Delsarte–Yudin bounds for 39 particles on the sphere S³ with the double-Gaussian potential exp(−1.5r²) − 0.5 exp(−4.5r²)

N = 39 classical particles lie on the unit sphere in ℝ⁴, and r is the chord between two. The energy E sums exp(−1.5r²) − 0.5 exp(−4.5r²) over all 741 pairs, and E₀ is its minimum. Particles may coincide.

Bounds are rounded outwards (lower ones down, upper ones up). Gaps and the slack on the trial come from the printed bounds, and shares of the slack are rounded so that they add up.

Write exp(−1.5r²) − 0.5 exp(−4.5r²) as f(t), with t = x·y = 1 − r²/2. The zonal polynomials of S³ are P₁ = t, P₂ = (4t² − 1)/3, P₃ = 2t³ − t, P₄ = (16t⁴ − 12t² + 1)/5, P₅ = (16t⁵ − 16t³ + 3t)/3, … By the addition theorem, each structure factor S_k = 1 + (2/39) Σ_pairs P_k(t) is a sum of squares. For h = Σ c_k P_k,
E = 760.5 c₀ − 19.5 h(1) + Σ_pairs (f − h) + 19.5 Σ_(k≥1) c_k S_k,
so E₀ ≥ 760.5 c₀ − 19.5 h(1) if h ≤ f and c₁, c₂, … ≥ 0. Numerically f = 0.117 + 0.251 P₁ + 0.207 P₂ + 0.0779 P₃ − 0.0140 P₄ − 0.0446 P₅ − 0.0405 P₆ + … The negative P₄ term rules out h = f.

Linear programs find h, and interval arithmetic proves h ≤ f. The dual optimum (uncertified) gives a particle w partners at each contact point t, and its first negative S_k shows the least degree worth trying next.
degree | t (w) with w ≥ 0.01 | f(t) | lower bound | next S_k ≤ −0.002 (k ≤ 20) | seconds
1 | −0.026 (38) | 0.046 | 34.0 | S₂ = −12 | 0.04
2 | −1 (7.4), 0.209 (30.6) | 0.002, 0.093 | 55.7 | S₃ = −12 | 0.03
3 | −0.79 (8.5), 0.098 (26.3), 1 (3.2) | 0.005, 0.067, 0.5 | 65.87 | S₆ = −0.73 | 0.03
6 | −1 (0.5), −0.767 (8.2), 0.1 (26.1), 1 (3.2) | 0.002, 0.005, 0.067, 0.5 | 65.90 | – | 0.03

The best of 300 descents puts the particles on 12 sites, to within r = 0.02: 3 sites holding 4 and 9 sites holding 3. Between sites t runs from −0.827 to 0.321. Its S_k start 0.0075, 0.017, 0.089, 3.2, 8.0, 3.0. Its verified energy gives 65.90 ≤ E₀ ≤ 67.19. Random positions average 86.76, so the correlation energy (the amount that the upper bound saves) is 19.57. Relative to the correlation energy, the gap is 170% at degree 1, 59% at 2, 6.7% at 3 and 6.6% at 6.

A short certificate is exactly
h = 0.09939 + 0.2035 P₁ + 0.1506 P₂ + 0.0465 P₃,
with h ≤ f proved on 10 subintervals. It has h(1) = 0.49999 against f(1) = 0.5, so E₀ ≥ 65.83. Its slack on the trial is 1.36. From unrounded values, the S_k supply 11.8% of that, including S₁ (2.2%), S₂ (3.6%) and S₃ (6.0%). The table shares out the rest, assigning the trial's pairs to the nearest local minimum of f − h.
t | P₁, P₂, P₃ | f | h | pairs | share of slack
−0.791 | −0.791, 0.501, −0.199 | 0.00464 | 0.00461 | 252 | 18.4%
0.098 | 0.098, −0.321, −0.096 | 0.06665 | 0.06659 | 444 | 69.8%
1 | 1, 1, 1 | 0.50000 | 0.49999 | 45 | under 0.1%

The same h gives E₀ ≥ 0.049695N² − 0.249995N for every N.
N | lower | trial's sites × occupancy | upper
37 | 58.78 | 1×4 + 11×3 | 59.92
38 | 62.25 | 2×4 + 10×3 | 63.52
39 | 65.83 | 3×4 + 9×3 | 67.19
40 | 69.51 | 4×4 + 8×3 | 70.93
41 | 73.28 | 5×4 + 7×3 | 74.82

Must particles come close? If all pairs have r ≥ r₀, h ≤ f is only needed there, and degree 20 gives E ≥ 66.08 for r₀ = 0.05, E ≥ 66.59 for r₀ = 0.1 and E ≥ 68.45 for r₀ = 0.2. The last exceeds the upper bound, so every ground state has a pair with r < 0.2.